Four protons and five neutrons in the 0g9/2 shell with an attraction in J = 8 pairs alone: bounds on the lowest I = 11/2, T = 1/2 level

Four protons and five neutrons occupy one j = 9/2 orbit, a finite basis of 20 states. In MeV,
H = −n₈,
where n_J counts the pairs of angular momentum J = 0, …, 9 (isospin 1 for even J, 0 for odd). The lowest level thus has as many J = 8 pairs as its quantum numbers permit. Bound E, the lowest of the 126 levels with total spin I = 11/2 and isospin T = 1/2.

After allowing for any numerical error, bounds are rounded outwards (lower ones down, upper ones up), and the certificate's collected terms down. Gaps and percentages come from the printed numbers.

⟨H⟩ depends only on the mean n_J ≥ 0, so minimizing it under any conditions that every state obeys bounds E from below. There are 9·8/2 = 36 pairs, so E ≥ 36·(−1) = −36. Written as a sum over pairs, T² fixes Y = n₀ + n₂ + n₄ + n₆ + n₈ at T(T + 1)/2 + 3·9·7/8 = 24. Likewise I² fixes X = 2 n₁ + 6 n₂ + 12 n₃ + 20 n₄ + 30 n₅ + 42 n₆ + 56 n₇ + 72 n₈ + 90 n₉ at I(I + 1) + 9·7·j(j + 1) = 143/4 + 6237/4 = 1595. These sum rules give −21.82, at n₀ = 157/72, n₁ = 12 and n₈ ≈ 21.82.

The square of the rank-k multipole operator (k = 2, …, 9) can't be negative. Recoupled into pairs, it is G_k = 9 + 2 Σ R_k(J) n_J ≥ 0, with R_k(J) = −10(−1)^J{9/2 9/2 J; 9/2 9/2 k} (a 6j symbol). The isovector one (k ≥ 1) is G′_k = 27 + 2 (Σ_(J even) − 3 Σ_(J odd)) R_k(J) n_J ≥ 0. The SO(5) quasi-spin Casimir gives n₀ = [(9 − v)(17 − v)/4 + t(t + 1) − 3/4]/10 at seniority v and reduced isospin t. State counting allows (v, t) = (3, 3/2), (3, 1/2), (5, 5/2), (5, 3/2) and (5, 1/2), with n₀ = 12/5, 21/10, 2, 3/2 and 6/5, and three more, down to 0, so n₀ ≤ 12/5.

Of these 18 inequalities the minimum violates five. Each step imposes the violated one that raises the bound most. Only the closest runners-up are named, and bounds come from the unrounded minima.
1. G₃ = 9 − (6006 n₀ + 4550 n₁ + 2093 n₂ − 555 n₃ − 2429 n₄ − 2709 n₅ − 1120 n₆ + 1568 n₇ + 2940 n₈ − 1764 n₉)/3003 is −34.9 there. Imposing G₃ ≥ 0 gives E ≥ −17.96, at n₃ ≈ 9.94, n₄ ≈ 6.04, n₅ ≈ 2.06 and n₈ ≈ 17.96. In its place, G′₉ (which was −36) would give −19.95, G′₂ (which was −40) would give −20.25 and G₅ (which was −15) would give −20.86.
2. G₄ = 9 + (2574 n₀ + 1534 n₁ + 39 n₂ − 1041 n₃ − 1051 n₄ − 51 n₅ + 984 n₆ + 664 n₇ − 1116 n₈ + 324 n₉)/1287 is −19.6 there. Imposing G₄ ≥ 0 gives E ≥ −15.74, at n₀ ≈ 3.86, n₄ ≈ 3.77, n₅ = 12, n₆ ≈ 0.637 and n₈ ≈ 15.73. In its place, G′₈ (which was −10) would give −17.50 and G′₅ (which was −3.3) would give −17.88.
3. G₅ = 9 − (858 n₀ + 338 n₁ − 247 n₂ − 387 n₃ − 17 n₄ + 339 n₅ + 104 n₆ − 376 n₇ + 204 n₈ − 36 n₉)/429 is −15.7 there. Imposing G₅ ≥ 0 gives E ≥ −14.41, at n₁ ≈ 1.49, n₂ ≈ 2.23, n₃ ≈ 4.63, n₅ ≈ 5.89, n₆ ≈ 7.36 and n₈ ≈ 14.41. In its place, G′₇ (which was −15) would give −15.10.
4. G₆ = 9 + (858 n₀ + 130 n₁ − 416 n₂ − 160 n₃ + 328 n₄ + 104 n₅ − 365 n₆ + 247 n₇ − 75 n₈ + 9 n₉)/429 is −1.79 there. Imposing G₆ ≥ 0 gives E ≥ −14.37, at n₀ ≈ 0.9549, n₁ ≈ 0.6861, n₂ ≈ 0.8808, n₃ ≈ 6.266, n₅ ≈ 5.048, n₆ ≈ 7.804 and n₈ ≈ 14.360.
5. G′₃ = 27 − (6006 n₀ − 13650 n₁ + 2093 n₂ + 1665 n₃ − 2429 n₄ + 8127 n₅ − 1120 n₆ − 4704 n₇ + 2940 n₈ + 5292 n₉)/3003 is −0.689 there. Imposing G′₃ ≥ 0 gives E ≥ −14.37, at n₀ ≈ 0.9042, n₁ ≈ 0.7730, n₂ ≈ 0.8590, n₃ ≈ 6.213, n₄ ≈ 0.06451, n₅ ≈ 5.014, n₆ ≈ 7.812 and n₈ ≈ 14.360.
Now all 18 hold. For a certificate, subtract the conditions with rounded multipliers, collect terms, and give all 36 pairs the lowest coefficient:
H ≥ H − 0.2335 G₃ − 0.2424 G₄ − 0.1195 G₅ − 0.02689 G₆ − 0.0006058 G′₃ − 0.002011 (Y − 24) + 0.009275 (X − 1595)
≥ −20.3624 + 0.1666 n₀ + 0.1666 n₁ + 0.1667 n₂ + 0.1667 n₃ + 0.1667 n₄ + 0.1667 n₅ + 0.1667 n₆ + 0.3950 n₇ + 0.1667 n₈ + 0.6270 n₉
≥ −20.3624 + 36·0.1666 ≥ −14.37.
Leaving out one group at a time, the linear program falls to −17.88 without the odd-rank G_k, to −17.50 without the even-rank G_k and by just 0.0004 (before rounding) without the G′_k, and can spare seniority.

Trial states in this sector bound E from above. One of greatest G₂, with n_J ≈ 1.22, 1.15, 4.92, 1.80, 5.36, 1.57, 4.17, 1.80, 8.33, 5.68, gives E ≤ −8.32. The best I = 11/2, T = 1/2 vector in 2,257 determinants (0.4 s), with n_J ≈ 0.57, 1.33, 1.60, 2.89, 4.28, 3.55, 6.43, 2.81, 11.12, 1.42, gives E ≤ −11.12. The best vector's excess of 3.25 MeV over −14.37 comes from the certificate's terms (multiplier times value in the unrounded state), led by 0.2424·2.88 for G₄ (21%), 0.2335·2.80 for G₃ (20%), 0.4604·1.42 for n₉ (20%), 0.2284·2.81 for n₇ (20%) and 0.1195·3.44 for G₅ (13%).

For O of the form a†a†a† (T1) or a†a†a (T2), the three-body terms of O†O + OO† ≥ 0 cancel, which leaves 49 matrix conditions on the n_J, of size ≤ 10. Step 5 violates 31, above all T2 at rank 5/2 and isospin 1/2. That one implies −27 n₀ + 57 n₁ + 25 n₂ + 12 n₃ + 33 n₄ − 26 n₅ + 12 n₆ + 84 n₇ − 27 n₈ − n₉ ≥ 0, where step 5 has −307, and this cut alone gives −14.00. With all 49, a minimum (uncertified) has n_J ≈ 0.02, 2.19, 0.84, 3.66, 3.31, 3.50, 7.25, 2.32, 12.59, 0.33.
conditions | E ≥ | gap | time
sum rules | −21.82 | 522% | <1 ms
linear program | −14.37 | 159% | 2 ms
+ T1 | −13.37 | 110% | 30 ms
+ T2 | −12.59 | 72% | 90 ms
Gaps to the upper bound are shares of the 2.05 MeV of binding below −9.07, the mean energy of all T = 1/2 states. So −12.59 ≤ E ≤ −11.12 MeV, with the lower bound from the T2 row, whose own certificate isn't printed.

Adding ⟨H⟩ ≤ −11.12 and extremizing each n_J encloses its mean in the true lowest state.
J | linear program | + T1, T2
0 | 0.00 to 2.40 | 0.00 to 1.91
1 | 0.00 to 4.45 | 0.09 to 3.21
2 | 0.00 to 8.59 | 0.46 to 4.38
3 | 0.00 to 7.98 | 0.78 to 5.02
4 | 0.00 to 10.52 | 2.30 to 6.20
5 | 0.00 to 8.38 | 1.54 to 6.09
6 | 0.00 to 11.78 | 5.01 to 8.60
7 | 0.00 to 8.72 | 1.26 to 4.75
8 | 11.12 to 14.37 | 11.12 to 12.59
9 | 0.00 to 6.02 | 0.23 to 2.84
An average state of this isospin has n₈ = 136/15, so the lowest one has at least 1.2 times as many J = 8 pairs.